# Second-order perturbation theory made rigorous with dressed annihilators: one O–O σ bond and two lone pairs of the molecule O=C=C(O)OO with its C3–O5–O6–H8 dihedral at 60°

The molecule C₂H₂O₄ (SMILES O=C=C(O)OO, with its heavy atoms numbered from the left), turned about its O5–O6 bond so that the dihedral C3–O5–O6–H8 is 60° (from 160°). Bond lengths in Å: O5–O6 1.48. We keep 6 electrons in 4 localized RHF/6-31G orbitals, and freeze the other 40. Filled in the mean field: 1 = σ(O5–O6), 2 = p(O5), 3 = p(O1). Empty: 4 = σ*(O5–O6).

H = Σ h_pq E_pq + ½ Σ (pq|rs) (E_pq E_rs − δ_qr E_ps), where E_pq = a†_p↑ a_q↑ + a†_p↓ a_q↓. It is defined by these rounded integrals, in units of 10 millihartree, with h_pq = h_qp and (pq|rs) = (qp|rs) = (rs|pq). Any others are zero.
h11 = −289, h22 = −281, h33 = −197, h44 = −226, h12 = 1, h13 = −1, h14 = −40, h34 = −3
(11|11) = 68, (11|22) = 55, (11|33) = 15, (11|44) = 66, (22|22) = 78, (22|33) = 17, (22|44) = 56, (33|33) = 71, (33|44) = 16, (44|44) = 68
(12|12) = 3, (14|14) = 22, (24|24) = 2
(11|13) = −1, (11|14) = 1, (11|34) = 2, (22|14) = 19, (22|34) = 1, (33|13) = 1, (33|14) = 2, (33|34) = −3, (44|13) = −1, (44|14) = 1, (44|34) = 2
(12|24) = 2, (13|14) = 1, (14|34) = −1

Proved bounds are rounded outwards, and the gaps between them come from the printed numbers. Means, estimates and other approximate numbers below are rounded one at a time, so a list of them can miss its exact total in the last digit, and one that shows as zero may just be small.

The aim is to bound the lowest energy E of 6 electrons from below. The plan, which follows Hastings, is to square operators that annihilate the ground state to first order in the repulsion. Write E12 for E_pq with p = 1 and q = 2, n1 = E11, T12 = E12 + E21, a1 = a_1↑ and |A|² = A†A.

## Normal order about the mean field

The mean-field determinant Φ = |2220⟩ has the energy −975, which is worked out below. Let i and j run over its filled orbitals and a and b over its empty ones, and count holes and excited electrons by x1 = 2 − n1, x2 = 2 − n2, x3 = 2 − n3 and x4 = n4. Then
H = −975 + F + V + V† + W,
where V = ½ Σ (ia|jb) E_ai E_bj excites two electrons:
V = 11 E41² − E41E43 + E42²
W is the rest of the repulsion, written with operators X_pq (p ≤ q) that give zero on Φ: the de-excitations E_ia, the T_ij and T_ab, and δn_p, which is n_p less its value in Φ. It is Σ (pq|rs) X_pq† X_rs, with a factor ½ on each term in which neither X is a de-excitation. That leaves a one-electron operator F. It is the Fock operator, measured from Φ,
84 x1 + 62 x2 + 62 x3 + 26 x4 + T12 − T13 + T14 − T34
less the self-repulsion that W gives to a single hole or excited electron, which is ½ Σ_k (ik|kj) or ½ Σ_c (ac|cb), summed over the orbitals on its own side:
F = 48.5 x1 + 21.5 x2 + 26.5 x3 − 8 x4 + T12 − T13 + T14 − T34

## A trial state

H is small enough to diagonalize numerically, so we use the ground state and its energy to choose a short trial state, allowing up to seven configurations and 26 determinants in all. For an upper bound, mix these configurations, where |22↑↓⟩ means a†_1↑ a†_1↓ a†_2↑ a†_2↓ a†_3↑ a†_4↓ acting on the vacuum, and so on:
φ1 = |2220⟩
φ2 = |0222⟩
φ3 = |2022⟩
φ4 = |22↑↓⟩ − |22↓↑⟩
The determinant |2220⟩ has the energy −2·289 − 2·281 − 2·197 + 68 + 78 + 71 + 4·55 + 4·15 + 4·17 − 2·3 = −975. By the Slater–Condon rules, the lower triangle of ⟨φi|H + 975|φj⟩ is
φ1: 0
φ2: 22, 136
φ3: 2, 3, 102
φ4: −2, −2, 0, 144
Take ψ = 100 φ1 − 16 φ2 − φ3 + φ4. Then ⟨ψ|H + 975|ψ⟩ = −35978 and ⟨ψ|ψ⟩ = 10259, so E ≤ −975 − 35978/10259 ≤ −978.50.

For comparison, second-order perturbation theory lowers the energy by Σ (ia|jb)(2 (ia|jb) − (ib|ja))/(ε_a + ε_b − ε_i − ε_j). With the diagonal of the Fock matrix as ε, and one term for each set of orbitals, that is 484/220 + 2/198 + 4/176 ≈ 2.23. It is an estimate, and not a bound in either direction.

## Dropping the rest of the repulsion

W gives zero on Φ, so dropping it costs nothing at first order. But it has to be nonnegative, and the factor ½, or the rounding of the integrals, can spoil that. Here T12² has the coefficient 1.5, |E24|² has 2 and each of their cross terms 2, whose square is more than the product. Add a little of some |X|², and pay for that out of F, using |E_ia|² ≤ x_i + x_a, δn_p² ≤ 2 x_p, and T_pq² ≤ 2 x_p + 2 x_q for two filled or two empty orbitals. Where W has some to spare, it can give to F instead, because an integer q has q² ≥ ±q. We tune these amounts numerically for the best bound, together with the weights of the squares in the next section.

Since the δn add up to zero, δn4 can be eliminated, and an exact Cholesky factorization of the coefficients then shows that
W + 3.1 δn2² + 0.1 T12² + 0.4 T13² + 0.6|E24|² + 0.8|E34|² − 1.4 δn1² − 1.4 δn3² − 0.4 δn4² − 4.2(δn1 + δn4)² ≥ 0.
Use (δn1 + δn4)² ≥ −x1 + x4. The terms after W are at most 3.8 x1 + 7 x2 + 0.2 x3 − 3.2 x4, which comes out of F.

## Dressing the annihilators

To first order the ground state is (1 − ½ Σ t_iajb E_ai E_bj) Φ, for some amplitudes t. To that order it is annihilated by a_a + θ_a and by a_i† + θ_i, where
θ_a = Σ t_iajb a_i E_bj (summed over i, j, b) and θ_i = −Σ t_iajb a_a† E_bj (summed over a, j, b).
Square each of these with a weight w_p, and add its partner w_p |θ_p†|², and the same for spin down. The squares contain w_p x_p, which comes out of F. Their cross terms add up to exactly V + V† if
t_iajb = (ia|jb)/(w_i + w_a + w_j + w_b).
What remains is the anticommutator w_p (θ†θ + θθ†), in which the partner has cancelled the terms with six fermion operators. To bound it, expand θ = Σ c_m m, where each m is a different product of three operators that create holes or excited electrons. Each m†m + mm† is at most 1. If m and m′ have no factor in common, m† anticommutes with m′. If they share one or two factors, their cross terms are at most ½ |c c′| or |c c′| times the number of holes and excited electrons in the spin orbitals that they don't share.

The constants add up to the second-order formula with w_a in place of ε_a and −w_i in place of ε_i, so the weights should be as large as F allows. Its coefficients of x, after paying for W, are (44.7, 14.5, 26.3, −4.8). There are as many holes as excited electrons, so a chemical potential can move any amount from one side to the other. Only the sums w_i + w_a matter, and the tightest limit is about w2 + w4 ≤ 9.7. It can be worth exceeding a limit, but then the leftover one-electron operator goes negative, and that is paid for below. To avoid that, some must also be kept back for the cross terms, and a term b T_pq between two filled or two empty orbitals needs the amounts kept back from them to have a product of about b² or more. We alternate between tuning and adjusting what is kept back for the cross terms, and stop after three adjustments. Tuning the weights numerically, together with the changes to W, gives
w1 = 36, w2 = 7.5, w3 = 0.1, w4 = 0.1
The second-order formula then gives 484/72.2 + 2/36.3 + 4/15.2 ≈ 7.02.
With Σ for the sum over the two spins, and rounding up,
θ1 = −(22/72.2) a4†E41 + (1/36.3) a4†E43
36 Σ (θ1†θ1 + θ1θ1†) ≤ 6.74 + 0.31 x1 + 0.31 x3
θ2 = −(2/15.2) a4†E42
7.5 Σ (θ2†θ2 + θ2θ2†) ≤ 0.26
θ3 = (1/36.3) a4†E41
0.1 Σ (θ3†θ3 + θ3θ3†) ≤ 0.01
θ4 = (22/72.2) a1E41 − (1/36.3) a1E43 + (2/15.2) a2E42 − (1/36.3) a3E41
0.1 Σ (θ4†θ4 + θ4θ4†) ≤ 0.03 + 0.01 x1 + 0.01 x2 + 0.01 x3

Subtracting all this leaves the one-electron operator
8.38 x1 + 6.99 x2 + 25.88 x3 − 4.9 x4 + T12 − T13 + T14 − T34
It is zero in Φ. Filling the lowest eigenvectors of its matrix, with their eigenvalues bounded in exact arithmetic, shows that it is never below −0.74. Hence
E ≥ −975 − 6.74 − 0.26 − 0.01 − 0.03 − 0.74 = −982.78

The lower bound is at most 4.28 below the upper bound. Evaluating each nonnegative part in ψ shows where that slack lies.

| part | slack |
| --- | --- |
| the squares of the dressed operators | 1.75 |
| their partners | 0.17 |
| the bounds on the anticommutators | 0.04 |
| the dropped W, and the bounds on the terms added to it | 1.44 |
| the leftover one-electron operator | 0.88 |

We also tried keeping part of |E14|² back from W and dressing it too, but that raised the bound by only about 0.14, so we stay with the simpler proof. For such a try we roughly estimate each de-excitation's gain, and take up to four, in the order of their orbitals, from those whose estimates are over 8% of the largest.

## Result

So −982.78 ≤ E ≤ −978.50 is proved for this Hamiltonian. The window is 4.28 wide (about 43 millihartree), against the 3.5 by which the upper bound lies below the mean-field determinant. Diagonalizing in floating point gives E ≈ −978.54, which isn't part of the proof.

# The same method for one C–N π bond and one C–O σ bond of cyanic acid with its O–C bond stretched to 1.45 Å

Cyanic acid (CHNO, SMILES OC#N), with its O–C bond stretched from 1.28 to 1.45 Å. Bond lengths in Å: C–N 1.14. We keep 4 electrons in 4 localized RHF/cc-pVDZ orbitals, and freeze the other 18. Filled in the mean field: 1 = σ(O–C), 2 = π(C–N). Empty: 3 = π*(C–N), 4 = σ*(O–C).

H = Σ h_pq E_pq + ½ Σ (pq|rs) (E_pq E_rs − δ_qr E_ps), where E_pq = a†_p↑ a_q↑ + a†_p↓ a_q↓. It is defined by these rounded integrals, in units of 10 millihartree, with h_pq = h_qp and (pq|rs) = (qp|rs) = (rs|pq). Any others are zero.
h11 = −246, h22 = −174, h33 = −139, h44 = −154, h12 = −1, h14 = 9, h23 = −17, h34 = −1
(11|11) = 77, (11|22) = 35, (11|33) = 40, (11|44) = 71, (22|22) = 54, (22|33) = 53, (22|44) = 38, (33|33) = 56, (33|44) = 43, (44|44) = 71
(12|12) = 1, (13|13) = 2, (14|14) = 19, (23|23) = 15, (24|24) = 1, (34|34) = 3
(11|14) = 6, (11|23) = 11, (22|14) = −8, (22|23) = −3, (33|14) = −9, (33|23) = −2, (44|14) = 4, (44|23) = 11
(12|13) = 2, (12|24) = −1, (12|34) = −2, (13|24) = −2, (13|34) = −2, (14|23) = −3, (24|34) = 2

The aim is to bound the lowest energy E of 4 electrons from below.

## Normal order about the mean field

The mean-field determinant Φ = |2200⟩ has the energy −571, which is worked out below. Let i and j run over its filled orbitals and a and b over its empty ones, and count holes and excited electrons by x1 = 2 − n1, x2 = 2 − n2, x3 = n3 and x4 = n4. Then
H = −571 + F + V + V† + W,
where V = ½ Σ (ia|jb) E_ai E_bj excites two electrons:
V = E31² − 2 E31E42 + 9.5 E41² − 3 E41E32 + 7.5 E32² + 0.5 E42²
W is the rest of the repulsion, written with operators X_pq (p ≤ q) that give zero on Φ: the de-excitations E_ia, the T_ij and T_ab, and δn_p, which is n_p less its value in Φ. That leaves a one-electron operator F. It is the Fock operator, measured from Φ,
100 x1 + 51 x2 + 30 x3 + 44 x4 − T12 − T34
less the self-repulsion that W gives to a single hole or excited electron, which is ½ Σ_k (ik|kj) or ½ Σ_c (ac|cb), summed over the orbitals on its own side:
F = 61 x1 + 23.5 x2 + 0.5 x3 + 7 x4 − T12 − T34

## A trial state

H is small enough to diagonalize numerically, so we use the ground state and its energy to choose a short trial state, allowing up to seven configurations and 26 determinants in all. For an upper bound, mix these configurations, where |2200⟩ means a†_1↑ a†_1↓ a†_2↑ a†_2↓ acting on the vacuum, and so on:
φ1 = |2200⟩
φ2 = |2020⟩
φ3 = |0202⟩
φ4 = |↑↓↑↓⟩ − |↑↓↓↑⟩ − |↓↑↑↓⟩ + |↓↑↓↑⟩
φ5 = |0022⟩
The determinant |2200⟩ has the energy −2·246 − 2·174 + 77 + 54 + 4·35 − 2·1 = −571. By the Slater–Condon rules, the lower triangle of ⟨φi|H + 571|φj⟩ is
φ1: 0
φ2: 15, 90
φ3: 19, 0, 190
φ4: 10, −2, −2, 494
φ5: 0, 19, 15, 10, 278
Take ψ = 50 φ1 − 8 φ2 − 5 φ3 − φ4 + φ5. Then ⟨ψ|H + 571|ψ⟩ = −11744 and ⟨ψ|ψ⟩ = 2594, so E ≤ −571 − 11744/2594 ≤ −575.52.

For comparison, second-order perturbation theory lowers the energy by Σ (ia|jb)(2 (ia|jb) − (ib|ja))/(ε_a + ε_b − ε_i − ε_j). With the diagonal of the Fock matrix as ε, and one term for each set of orbitals, that is 4/260 + 28/225 + 361/288 + 225/162 + 1/190 ≈ 2.79.

## Dropping the rest of the repulsion

W gives zero on Φ, so dropping it costs nothing at first order. But it has to be nonnegative, and the factor ½, or the rounding of the integrals, can spoil that. Here T12² has the coefficient 0.5, |E13|² has 2 and each of their cross terms 2, whose square is more than the product. Add a little of some |X|², and pay for that out of F, using |E_ia|² ≤ x_i + x_a, δn_p² ≤ 2 x_p, and T_pq² ≤ 2 x_p + 2 x_q for two filled or two empty orbitals. Where W has some to spare, it can give to F instead, because an integer q has q² ≥ ±q.

Since the δn add up to zero, δn4 can be eliminated, and an exact Cholesky factorization of the coefficients then shows that
W + 0.7 δn3² + 0.3 δn4² + 0.7 T12² + 1.7|E13|² + 5.6|E14|² + 1.3|E24|² + 0.4 T34² − 2.8 δn1² − 2.5 δn2² ≥ 0.
The terms after W are at most 5.9 x1 + 0.2 x2 + 3.9 x3 + 8.3 x4, which comes out of F.

## Dressing the annihilators

The constants add up to the second-order formula with w_a in place of ε_a and −w_i in place of ε_i, so the weights should be as large as F allows. Its coefficients of x, after paying for W, are (55.1, 23.3, −3.4, −1.3). Only the sums w_i + w_a matter, and the tightest limit is about w2 + w3 ≤ 19.9. It can be worth exceeding a limit, but then the leftover one-electron operator goes negative, and that is paid for below. Tuning the weights numerically, together with the changes to W, gives
w1 = 38, w2 = 8.2, w3 = 8.2, w4 = 8.7
The second-order formula then gives 4/92.4 + 28/63.1 + 361/93.4 + 225/32.8 + 1/33.8 ≈ 11.24.
With Σ for the sum over the two spins, and rounding up,
θ1 = −(2/92.4) a3†E31 + (2/63.1) a3†E42 − (19/93.4) a4†E41 + (3/63.1) a4†E32
38 Σ (θ1†θ1 + θ1θ1†) ≤ 3.45 + 0.41 x1 + 0.46 x2 + 0.66 x3 + 0.66 x4
θ2 = (3/63.1) a3†E41 − (15/32.8) a3†E32 + (2/63.1) a4†E31 − (1/33.8) a4†E42
8.2 Σ (θ2†θ2 + θ2θ2†) ≤ 3.51 + 0.21 x1 + 0.19 x2 + 0.32 x3 + 0.32 x4
θ3 = (2/92.4) a1E31 − (2/63.1) a1E42 − (3/63.1) a2E41 + (15/32.8) a2E32
8.2 Σ (θ3†θ3 + θ3θ3†) ≤ 3.5 + 0.29 x1 + 0.29 x2 + 0.19 x3 + 0.2 x4
θ4 = (19/93.4) a1E41 − (3/63.1) a1E32 − (2/63.1) a2E31 + (1/33.8) a2E42
8.7 Σ (θ4†θ4 + θ4θ4†) ≤ 0.8 + 0.17 x1 + 0.17 x2 + 0.11 x3 + 0.1 x4

Subtracting all this leaves the one-electron operator
16.02 x1 + 13.99 x2 − 12.88 x3 − 11.28 x4 − T12 − T34
It is zero in Φ. Filling the lowest eigenvectors of its matrix, with their eigenvalues bounded in exact arithmetic, shows that it is never below 0. Hence
E ≥ −571 − 3.45 − 3.51 − 3.5 − 0.8 = −582.26

The lower bound is at most 6.74 below the upper bound.

| part | slack |
| --- | --- |
| the squares of the dressed operators | 4.01 |
| their partners | 0.22 |
| the bounds on the anticommutators | 0.20 |
| the dropped W, and the bounds on the terms added to it | 2.14 |
| the leftover one-electron operator | 0.16 |
| rounding of the total and of the rows above | 0.01 |

We also tried keeping parts of |E14|² and |E23|² back from W and dressing them too, but that didn't raise the bound, so we stay with the simpler proof.

## Result

So −582.26 ≤ E ≤ −575.52 is proved for this Hamiltonian. The window is 6.74 wide (about 67 millihartree), against the 4.52 by which the upper bound lies below the mean-field determinant. Diagonalizing in floating point gives E ≈ −575.55, which isn't part of the proof.

# The same method for one N–O σ bond and two lone pairs of methoxyamine with its C–O–N–H7 dihedral at 30°

Methoxyamine (CH₅NO, SMILES CON), turned about its O–N bond so that the dihedral C–O–N–H7 is 30° (from 123°). Bond lengths in Å: O–N 1.43. We keep 6 electrons in 4 localized RHF/cc-pVDZ orbitals, and freeze the other 20. Filled in the mean field: 1 = σ(O–N), 2 = sp(O), 3 = p(O). Empty: 4 = σ*(O–N).

H = Σ h_pq E_pq + ½ Σ (pq|rs) (E_pq E_rs − δ_qr E_ps), where E_pq = a†_p↑ a_q↑ + a†_p↓ a_q↓. It is defined by these rounded integrals, in millihartree, with h_pq = h_qp and (pq|rs) = (qp|rs) = (rs|pq). Any others are zero.
h11 = −3863, h22 = −4169, h33 = −3789, h44 = −2887, h12 = −300, h13 = 3, h14 = −712, h23 = 3, h24 = −74, h34 = 2
(11|11) = 762, (11|22) = 565, (11|33) = 597, (11|44) = 698, (22|22) = 903, (22|33) = 724, (22|44) = 551, (33|33) = 773, (33|44) = 562, (44|44) = 705
(12|12) = 38, (13|13) = 38, (14|14) = 203, (23|23) = 103, (24|24) = 47, (34|34) = 26
(11|12) = 48, (11|14) = 51, (11|24) = 56, (22|12) = 12, (22|14) = 185, (22|23) = −1, (22|24) = −16, (33|12) = 25, (33|13) = −1, (33|14) = 179, (33|23) = −2, (33|24) = 8, (33|34) = −1, (44|12) = 29, (44|13) = −1, (44|14) = 7, (44|24) = 45
(12|14) = 19, (12|24) = 38, (13|23) = 29, (13|34) = 28, (14|24) = −6, (23|34) = 19

The aim is to bound the lowest energy E of 6 electrons from below.

## Normal order about the mean field

The mean-field determinant Φ = |2220⟩ has the energy −14018, which is worked out below. Let i and j run over its filled orbitals and a and b over its empty ones, and count holes and excited electrons by x1 = 2 − n1, x2 = 2 − n2, x3 = 2 − n3 and x4 = n4. Then
H = −14018 + F + V + V† + W,
where V = ½ Σ (ia|jb) E_ai E_bj excites two electrons:
V = 101.5 E41² − 6 E41E42 + 23.5 E42² + 13 E43²
W is the rest of the repulsion, written with operators X_pq (p ≤ q) that give zero on Φ: the de-excitations E_ia, the T_ij and T_ab, and δn_p, which is n_p less its value in Φ. That leaves a one-electron operator F. It is the Fock operator, measured from Φ,
853 x1 + 829 x2 + 515 x3 + 459 x4 − 219 T12 + 2 T13 + T14 + T34
less the self-repulsion that W gives to a single hole or excited electron, which is ½ Σ_k (ik|kj) or ½ Σ_c (ac|cb), summed over the orbitals on its own side:
F = 434 x1 + 307 x2 + 58 x3 + 106.5 x4 − 174.5 T12 + 1.5 T13 + T14 − 1.5 T23 + T34

## A trial state

H is small enough to diagonalize numerically, so we use the ground state and its energy to choose a short trial state, allowing up to seven configurations and 26 determinants in all. For an upper bound, mix these configurations, where |↑↓22⟩ means a†_1↑ a†_2↓ a†_3↑ a†_3↓ a†_4↑ a†_4↓ acting on the vacuum, and so on:
φ1 = |2220⟩
φ2 = |0222⟩
φ3 = |↑↓22⟩ − |↓↑22⟩
φ4 = |2022⟩
The determinant |2220⟩ has the energy −2·3863 − 2·4169 − 2·3789 + 762 + 903 + 773 + 4·565 + 4·597 + 4·724 − 2·38 − 2·38 − 2·103 = −14018. By the Slater–Condon rules, the lower triangle of ⟨φi|H + 14018|φj⟩ is
φ1: 0
φ2: 203, 1705
φ3: 12, −406, 3320
φ4: 47, 38, −334, 2074
Take ψ = 50 φ1 − 6 φ2 − φ3 − φ4. Then ⟨ψ|H + 14018|ψ⟩ = −66010 and ⟨ψ|ψ⟩ = 2539, so E ≤ −14018 − 66010/2539 ≤ −14043.9.

For comparison, second-order perturbation theory lowers the energy by Σ (ia|jb)(2 (ia|jb) − (ib|ja))/(ε_a + ε_b − ε_i − ε_j). With the diagonal of the Fock matrix as ε, and one term for each set of orbitals, that is 41209/2624 + 72/2600 + 2209/2576 + 676/1948 ≈ 16.9.

## Dropping the rest of the repulsion

W gives zero on Φ, so dropping it costs nothing at first order. But it has to be nonnegative, and the factor ½, or the rounding of the integrals, can spoil that. Here T12² has the coefficient 19, |E24|² has 47 and each of their cross terms 38, whose square is more than the product. Add a little of some |X|², and pay for that out of F, using |E_ia|² ≤ x_i + x_a, δn_p² ≤ 2 x_p, and T_pq² ≤ 2 x_p + 2 x_q for two filled or two empty orbitals. Where W has some to spare, it can give to F instead, because an integer q has q² ≥ ±q.

Since the δn add up to zero, δn4 can be eliminated, and an exact Cholesky factorization of the coefficients then shows that
W + 14 δn4² + 5 T12² + 7 T13² + 26|E24|² + 7|E34|² − 34 δn1² − 45 δn2² − 27 δn3² ≥ 0.
The terms after W are at most −10 x1 − 9 x2 − 6 x3 + 61 x4, which comes out of F.

## Dressing the annihilators

The constants add up to the second-order formula with w_a in place of ε_a and −w_i in place of ε_i, so the weights should be as large as F allows. Its coefficients of x, after paying for W, are (444, 316, 64, 45.5). Only the sums w_i + w_a matter, and the tightest limit is about w3 + w4 ≤ 109.5. It can be worth exceeding a limit, but then the leftover one-electron operator goes negative, and that is paid for below. Tuning the weights numerically, together with the changes to W, gives
w1 = 305, w2 = 65, w3 = 47, w4 = 47
The second-order formula then gives 41209/704 + 72/464 + 2209/224 + 676/188 ≈ 72.1.
With Σ for the sum over the two spins, and rounding up,
θ1 = −(203/704) a4†E41 + (6/464) a4†E42
305 Σ (θ1†θ1 + θ1θ1†) ≤ 50.9 + 1.2 x1 + 1.2 x2
θ2 = (6/464) a4†E41 − (47/224) a4†E42
65 Σ (θ2†θ2 + θ2θ2†) ≤ 5.8 + 0.2 x1 + 0.2 x2
θ3 = −(26/188) a4†E43
47 Σ (θ3†θ3 + θ3θ3†) ≤ 1.8
θ4 = (203/704) a1E41 − (6/464) a1E42 − (6/464) a2E41 + (47/224) a2E42 + (26/188) a3E43
47 Σ (θ4†θ4 + θ4θ4†) ≤ 13.8 + 5.5 x1 + 5 x2 + 3.5 x3

Subtracting all this leaves the one-electron operator
132.1 x1 + 244.6 x2 + 13.5 x3 − 1.5 x4 − 174.5 T12 + 1.5 T13 + T14 − 1.5 T23 + T34
It is zero in Φ. Filling the lowest eigenvectors of its matrix, with their eigenvalues bounded in exact arithmetic, shows that it is never below −0.8. Hence
E ≥ −14018 − 50.9 − 5.8 − 1.8 − 13.8 − 0.8 = −14091.1

The lower bound is at most 47.2 below the upper bound.

| part | slack |
| --- | --- |
| the squares of the dressed operators | 31.2 |
| their partners | 0.9 |
| the bounds on the anticommutators | 0.6 |
| the dropped W, and the bounds on the terms added to it | 11.4 |
| the leftover one-electron operator | 3.1 |

We also tried keeping parts of |E14|² and |E24|² back from W and dressing them too, but that raised the bound by only about 0.5, so we stay with the simpler proof.

## Result

So −14091.1 ≤ E ≤ −14043.9 is proved for this Hamiltonian. The window is 47.2 millihartree wide, against the 25.9 by which the upper bound lies below the mean-field determinant. Diagonalizing in floating point gives E ≈ −14044.5, which isn't part of the proof.

# The same method for two B–H σ bonds and one empty orbital of the molecule [BH2][Na]

The molecule BH₂Na (SMILES [BH2][Na]). Bond lengths in Å: B–H3, B–H4 1.19. We keep 4 electrons in 5 localized RHF/def2-SVP orbitals, and freeze the other 14. Filled in the mean field: 1 = σ(B–H3), 2 = σ(B–H4). Empty: 3 = sp(Na), 4 = σ*(B–H3), 5 = σ*(B–H4). Only the repulsion integrals that round to at least 10 millihartree in size are kept, and the mean field of the others is included in h.

H = Σ h_pq E_pq + ½ Σ (pq|rs) (E_pq E_rs − δ_qr E_ps), where E_pq = a†_p↑ a_q↑ + a†_p↓ a_q↓. It is defined by these rounded integrals, in millihartree, with h_pq = h_qp and (pq|rs) = (qp|rs) = (rs|pq). Any others are zero.
h11 = −1781, h22 = −1781, h33 = −448, h44 = −1025, h55 = −1025, h12 = −114, h13 = −60, h14 = −56, h15 = −58, h23 = −60, h24 = −58, h25 = −56, h34 = 2, h35 = 2, h45 = −32
(11|11) = 627, (11|22) = 331, (11|33) = 129, (11|44) = 576, (11|55) = 362, (22|22) = 627, (22|33) = 129, (22|44) = 362, (22|55) = 576, (33|33) = 223, (33|44) = 132, (33|55) = 132, (44|44) = 579, (44|55) = 392, (55|55) = 579
(12|12) = 10, (14|14) = 132, (15|15) = 18, (24|24) = 18, (25|25) = 132, (45|45) = 22
(11|12) = 13, (11|13) = 32, (11|14) = −55, (11|23) = 14, (11|24) = 29, (11|25) = 61, (11|34) = −11, (11|45) = 17, (22|12) = 13, (22|13) = 14, (22|14) = 61, (22|15) = 29, (22|23) = 32, (22|25) = −55, (22|35) = −11, (22|45) = 17, (44|13) = 30, (44|14) = −43, (44|23) = 15, (44|24) = 21, (44|25) = 69, (44|45) = 11, (55|13) = 15, (55|14) = 69, (55|15) = 21, (55|23) = 30, (55|25) = −43, (55|45) = 11
(12|15) = 11, (12|24) = 11, (12|45) = 11, (14|25) = 19, (14|34) = 14, (15|24) = 11, (15|45) = 16, (24|45) = 16, (25|35) = 14

The aim is to bound the lowest energy E of 4 electrons from below.

## Normal order about the mean field

The mean-field determinant Φ = |22000⟩ has the energy −4566, which is worked out below. Let i and j run over its filled orbitals and a and b over its empty ones, and count holes and excited electrons by x1 = 2 − n1, x2 = 2 − n2, x3 = n3, x4 = n4 and x5 = n5. Then
H = −4566 + F + V + V† + W,
where V = ½ Σ (ia|jb) E_ai E_bj excites two electrons:
V = 66 E41² + 19 E41E52 + 9 E51² + 11 E51E42 + 9 E42² + 66 E52²
W is the rest of the repulsion, written with operators X_pq (p ≤ q) that give zero on Φ: the de-excitations E_ia, the T_ij and T_ab, and δn_p, which is n_p less its value in Φ. That leaves a one-electron operator F. It is the Fock operator, measured from Φ,
502 x1 + 502 x2 + 68 x3 + 701 x4 + 701 x5 − 88 T12 − 20 T34 − 20 T35 + 36 T45
less the self-repulsion that W gives to a single hole or excited electron, which is ½ Σ_k (ik|kj) or ½ Σ_c (ac|cb), summed over the orbitals on its own side:
F = 183.5 x1 + 183.5 x2 − 43.5 x3 + 400.5 x4 + 400.5 x5 − 75 T12 − 20 T34 − 20 T35 + 25 T45

## A trial state

H is small enough to diagonalize numerically, so we use the ground state and its energy to choose a short trial state, allowing up to seven configurations and 26 determinants in all. For an upper bound, mix these configurations, where |↑↓0↑↓⟩ means a†_1↑ a†_2↓ a†_4↑ a†_5↓ acting on the vacuum, and so on:
φ1 = |22000⟩
φ2 = |20002⟩ + |02020⟩
φ3 = |↑↓0↑↓⟩ − |↑↓0↓↑⟩ − |↓↑0↑↓⟩ + |↓↑0↓↑⟩
φ4 = |20020⟩ + |02002⟩
The determinant |22000⟩ has the energy −2·1781 − 2·1781 + 627 + 627 + 4·331 − 2·10 = −4566. By the Slater–Condon rules, the lower triangle of ⟨φi|H + 4566|φj⟩ is
φ1: 0
φ2: 264, 3144
φ3: −60, 12, 5740
φ4: 36, 64, 44, 4400
Take ψ = 100 φ1 − 8 φ2 + φ3 − φ4. Then ⟨ψ|H + 4566|ψ⟩ = −229500 and ⟨ψ|ψ⟩ = 10134, so E ≤ −4566 − 229500/10134 ≤ −4588.6.

For comparison, second-order perturbation theory lowers the energy by Σ (ia|jb)(2 (ia|jb) − (ib|ja))/(ε_a + ε_b − ε_i − ε_j). With the diagonal of the Fock matrix as ε, and one term for each set of orbitals, that is 17424/2406 + 1092/2406 + 324/2406 + 324/2406 + 17424/2406 ≈ 15.2.

## Dropping the rest of the repulsion

W gives zero on Φ, so dropping it costs nothing at first order. But it has to be nonnegative, and the factor ½, or the rounding of the integrals, can spoil that. Here δn1² has the coefficient 313.5, |E13|² has 0 and each of their cross terms 32, whose square is more than the product. Add a little of some |X|², and pay for that out of F, using |E_ia|² ≤ x_i + x_a, δn_p² ≤ 2 x_p, and T_pq² ≤ 2 x_p + 2 x_q for two filled or two empty orbitals. Where W has some to spare, it can give to F instead, because an integer q has q² ≥ ±q.

Since the δn add up to zero, δn5 can be eliminated, and an exact Cholesky factorization of the coefficients then shows that
W + 20 δn4² + 20 δn5² + 3 T12² + 26|E13|² + 50|E14|² + 27|E15|² + 26|E23|² + 27|E24|² + 50|E25|² + 11 T34² + 11 T35² − 11 δn1² − 11 δn2² − 158 δn3² ≥ 0.
The terms after W are at most 98 x1 + 98 x2 − 62 x3 + 139 x4 + 139 x5, which comes out of F.

## Dressing the annihilators

The constants add up to the second-order formula with w_a in place of ε_a and −w_i in place of ε_i, so the weights should be as large as F allows. Its coefficients of x, after paying for W, are (85.5, 85.5, 18.5, 261.5, 261.5). Only the sums w_i + w_a matter, and the tightest limit is about w1 + w3 ≤ 104. It can be worth exceeding a limit, but then the leftover one-electron operator goes negative, and that is paid for below. Tuning the weights numerically, together with the changes to W, gives
w1 = 1, w2 = 1, w3 = 0, w4 = 227, w5 = 227
The second-order formula then gives 17424/456 + 1092/456 + 324/456 + 324/456 + 17424/456 ≈ 80.2.
With Σ for the sum over the two spins, and rounding up,
θ1 = −(132/456) a4†E41 − (19/456) a4†E52 − (18/456) a5†E51 − (11/456) a5†E42
1 Σ (θ1†θ1 + θ1θ1†) ≤ 0.2 + 0.1 x1 + 0.1 x2 + 0.1 x4 + 0.1 x5
θ2 = −(11/456) a4†E51 − (18/456) a4†E42 − (19/456) a5†E41 − (132/456) a5†E52
1 Σ (θ2†θ2 + θ2θ2†) ≤ 0.2 + 0.1 x1 + 0.1 x2 + 0.1 x4 + 0.1 x5
θ4 = (132/456) a1E41 + (19/456) a1E52 + (11/456) a2E51 + (18/456) a2E42
227 Σ (θ4†θ4 + θ4θ4†) ≤ 40 + 6.1 x1 + 6.1 x2 + 3.2 x4 + 3.4 x5
θ5 = (18/456) a1E51 + (11/456) a1E42 + (19/456) a2E41 + (132/456) a2E52
227 Σ (θ5†θ5 + θ5θ5†) ≤ 40 + 6.1 x1 + 6.1 x2 + 3.4 x4 + 3.2 x5

Subtracting all this leaves the one-electron operator
72.1 x1 + 72.1 x2 + 18.5 x3 + 27.7 x4 + 27.7 x5 − 75 T12 − 20 T34 − 20 T35 + 25 T45
It is zero in Φ. Filling the lowest eigenvectors of its matrix, with their eigenvalues bounded in exact arithmetic, shows that it is never below −0.8. Hence
E ≥ −4566 − 0.2 − 0.2 − 40 − 40 − 0.8 = −4647.2

The lower bound is at most 58.6 below the upper bound.

| part | slack |
| --- | --- |
| the squares of the dressed operators | 42.2 |
| their partners | 0.5 |
| the bounds on the anticommutators | 0.7 |
| the dropped W, and the bounds on the terms added to it | 11.8 |
| the leftover one-electron operator | 3.4 |

We also tried keeping parts of |E14|² and |E25|² back from W and dressing them too, but tuning showed that little or nothing is worth keeping, so we stay with the simpler proof.

## Result

So −4647.2 ≤ E ≤ −4588.6 is proved for this Hamiltonian. The window is 58.6 millihartree wide, against the 22.6 by which the upper bound lies below the mean-field determinant. Diagonalizing in floating point gives E ≈ −4589.1, which isn't part of the proof.